15 free fermions in a floor plan of six rectangles

A · · · ·
B C D E F

The lettered columns are 3, 3, 1, 1 and 1 wide, and the rows, from the top, 2 and 2 high. Spinless fermions fill the lowest 15 levels λₙ of the continuum −∇² in their union, which has hard walls. Bound each level and the total energy. Is Weyl's two-term formula a bound?

Bounds are rounded outwards (lower ones down, upper ones up). Gaps and percentages come from the printed numbers.

With area 24, the Li–Yau bound on the sum is 2π×15²/24 ≥ 58.90. Cutting the region into rectangles, and freeing each side that isn't entirely wall, lowers every level. A rectangle's levels are π² times the sum of (half-waves/length)² along x and y:

piece | size | hard on | levels/π²
AB | 3×4 | left, bottom, top | (1/6)² + (1/4)² = 13/144; (1/6)² + (1/2)² = 5/18; (1/2)² + (1/4)² = 5/16; (1/2)² + (1/2)² = 1/2; (1/6)² + (3/4)² = 85/144; (5/6)² + (1/4)² = 109/144; (1/2)² + (3/4)² = 13/16; (5/6)² + (1/2)² = 17/18; (1/6)² + 1 = 37/36; too high: (1/2)² + 1 = 5/4
CDEF | 6×2 | right, bottom, top | (1/12)² + (1/2)² = 37/144; (1/4)² + (1/2)² = 5/16; (5/12)² + (1/2)² = 61/144; (7/12)² + (1/2)² = 85/144; (3/4)² + (1/2)² = 13/16; (1/12)² + 1 = 145/144; too high: (1/4)² + 1 = 17/16

Hard partitions raise every level:

piece | size | levels/π²
AB | 3×4 | (1/3)² + (1/4)² = 25/144; (1/3)² + (1/2)² = 13/36; (2/3)² + (1/4)² = 73/144; (1/3)² + (3/4)² = 97/144; (2/3)² + (1/2)² = 25/36; (2/3)² + (3/4)² = 145/144; 1 + (1/4)² = 17/16; (1/3)² + 1 = 10/9; too high: 1 + (1/2)² = 5/4
CDEF | 6×2 | (1/6)² + (1/2)² = 5/18; (1/3)² + (1/2)² = 13/36; (1/2)² + (1/2)² = 1/2; (2/3)² + (1/2)² = 25/36; (5/6)² + (1/2)² = 17/18; (1/6)² + 1 = 37/36; (1/3)² + 1 = 10/9; too high: (1/2)² + 1 = 5/4

Crouzeix–Raviart levels μₙ on triangles of diameter at most h give 1/λₙ ≤ 1/μₙ + (0.1893h)² (Liu). This proves λ₁₇ ≥ 11.6, which lets the Lehmann–Goerisch method turn 16 piecewise polynomial Ritz functions into lower bounds. Level by level, there are four lower bounds and two upper ones:

n | ≥ cut | ≥ enclosing 9×4 box | ≥ Liu | ≥ Lehmann | ≤ Ritz | ≤ partitioned
1 | 0.89 | 0.73 | 1.55 | 1.56002 | 1.56003 | 1.72
2 | 2.53 | 1.10 | 2.63 | 2.64246 | 2.64247 | 2.75
3 | 2.74 | 1.71 | 3.03 | 3.05471 | 3.05472 | 3.57
4 | 3.08 | 2.56 | 3.53 | 3.56402 | 3.56403 | 3.57
5 | 3.08 | 2.58 | 4.11 | 4.14974 | 4.14975 | 4.94
6 | 4.18 | 2.95 | 4.89 | 4.93746 | 4.93748 | 5.01
7 | 4.93 | 3.56 | 5.80 | 5.86922 | 5.86925 | 6.65
8 | 5.82 | 3.66 | 6.51 | 6.59559 | 6.59560 | 6.86
9 | 5.82 | 4.41 | 6.77 | 6.85387 | 6.85391 | 6.86
10 | 7.47 | 5.00 | 8.06 | 8.19234 | 8.19248 | 9.33
11 | 8.01 | 5.51 | 9.16 | 9.34682 | 9.34708 | 9.94
12 | 8.01 | 5.67 | 9.61 | 9.78117 | 9.78237 | 10.15
13 | 9.32 | 6.03 | 9.96 | 10.13233 | 10.13290 | 10.49
14 | 9.93 | 6.58 | 10.49 | 10.69315 | 10.69383 | 10.97
15 | 10.14 | 6.64 | 10.75 | 10.96540 | 10.96628 | 10.97

Below, bracketing sums the cut and partitioned columns, and the finer Liu row and the last row sum theirs. The other rows are separate runs. Rows with a polynomial degree use Lehmann–Goerisch and Ritz, on meshes that are plain or graded towards the re-entrant corners. Liu's totals are compared with the last upper bound.

method | size | total ≥ | total ≤ | gap/upper | time
bracketing | 2 and 2 pieces | 85 | 104 | 18% | –
Liu, h = 0.75 | 374 edges | 79.63 | – | 19% | 50 ms
Liu, h = 0.19 | 6248 edges | 96.85 | – | 1.5% | 0.7 s
degree 2 | 111 functions | no bound, as Ritz value 16 is 12.57 | 102.3 | – | 5 ms
degree 3 | 265 functions | 92.4 | 98.8 | 6.5% | 20 ms
degree 3, graded | 367 functions | 93.4 | 98.8 | 5.5% | 20 ms
degree 5, graded | 1351 functions | 98.3383 | 98.3422 | 0.0040% | 70 ms

With perimeter 26, Weyl's (24λ − 26√λ)/(4π) = n − 1/2 gives 1.66, 2.50, 3.27, 4.00, 4.71, 5.40, 6.07, 6.74, 7.40, 8.05, 8.69, 9.33, 9.96, 10.6, 11.2. It is over 0.6% too high for n = 1, 3, 4, 5, 6, 7, 8, 9 and 15 and over 0.6% too low for n = 2, 10, 11, 12, 13 and 14, so it bounds the levels from neither side. Its total is 99.6.